Bose–Bose mixture on the body-centred cubic lattice at filling 1/2 + 1/2

Each site of the infinite body-centred cubic lattice holds any number of bosons a and b, with n = n_a + n_b. A site has 8 neighbours.
H = −Σ_⟨ij⟩ K_ij + Σ u_i, with K_ij = a_i†a_j + b_i†b_j + h.c. and u = 4n_a(n_a − 1) + 4n_b(n_b − 1) + 12n_a n_b.
Bound e, the lowest energy per site at mean density ⟨n_a⟩ = 1/2 and ⟨n_b⟩ = 1/2.

Bounds and percentage ranges are rounded outwards (lower ends down, upper ends up). Gaps and other percentages come from the printed numbers.

Anderson's bound writes H as a sum of overlapping cluster Hamiltonians h, each at least its lowest level. A chemical potential handles the density: replacing u by v = u + n shifts e by 1. Each h conserves N = Σ n, so small N can be diagonalized (levels at or near the minimum are rounded down, to certified floors). For the tail of large N, h is bounded by a sum of one-site floors, since ±K_ij ≤ n_i + n_j, and minimizing over the composition gives u ≥ 4n² − 4n.
A bond has h = −K₁₂ + (1/8)(v₁ + v₂). On |a, b⟩, |ab, 0⟩ (symmetrized) it is [1/4, −2; −2, 7/4]. For N = 0…4 the lowest levels, with their (N_a, N_b), are 0, −0.875 (1, 0), −1.3116 (2, 0), −1.271 (3, 0), −0.747 (4, 0). For whole n the floor is 0.5n² − 1.375n ≥ n − 2.75 on each end, so h ≥ N − 5.5, which is at least −0.5 from N = 5 on. So e ≥ −1 + 4 × (−1.3116) ≥ −6.247.

Trial states bound e from above. The best Gutzwiller product of one-site states that was found without phase separation has probabilities P(0), P(1), … ≈ 0.247, 0.531, 0.198, 0.023, 0.001, <0.001, … with |⟨a⟩| = 0.67 and |⟨b⟩| = 0.67. From its unrounded amplitudes, on-site energy 2.615 and hopping −7.122 give e ≤ −4.507. Products of clusters of 2 sites, holding 1/8 of the bonds, give −4.515. Those of 3 sites, holding 1/6 of the bonds, give −4.518. Separating the species, each at density 1, in a cluster product, gives 1/2 × (−5.026) + 1/2 × (−5.026), or e ≤ −5.026.

In the table, a cluster's bonds first have equal weights within a class, each with its share of its ends. Then each u, n_a, n_b and bond gets its own weight. The chemical potential is optimized for every entry. Sectors up to the listed N are certified one by one, on symmetric states, which hold the lowest level by Perron–Frobenius. Gaps from the reweighted bounds to −5.026 are relative to T = 7.38, the size of the hopping energy in the phase-separated state.
clusters | sites | N ≤ | states in the largest sector | e ≥ (equal) | e ≥ (reweighted) | gap | seconds
bonds | 2 | 18 | 50 | −6.247 | −6.247 | 17% | 0.3
pairs of adjacent bonds | 3 | 8 | 117 | −5.811 | −5.791 | 10% | 0.3
4-rings | 4, 4 | 10 | 428 | −5.614 | −5.614 | 8.0% | 2

For the 4-rings, leaving the weights of n, of u or of the bonds unoptimized gives −5.614, −5.614 or −5.614. With all weights free, also making equivalent sites agree on every P(n) up to n = 4 adds nothing visible. Thus −5.614 ≤ e ≤ −5.026, and the Gutzwiller bound is too high by 7.0% to 15% of T.

With the hopping scaled by s, using reweighted 4-rings:
s | e ≥ | Gutzwiller e ≤
1/4 | −0.541 | −0.061
1/2 | −1.989 | −1.193
3/4 | −3.752 | −2.773
5/4 | −7.522 | −6.319
3/2 | −9.455 | −8.177
2 | −13.364 | −11.975
As e is concave in s, the true hopping energy at s = 1 is at least (−13.364 + 5.026)/1 = −8.338 and at most (−5.026 + 1.989)/0.5 = −6.074.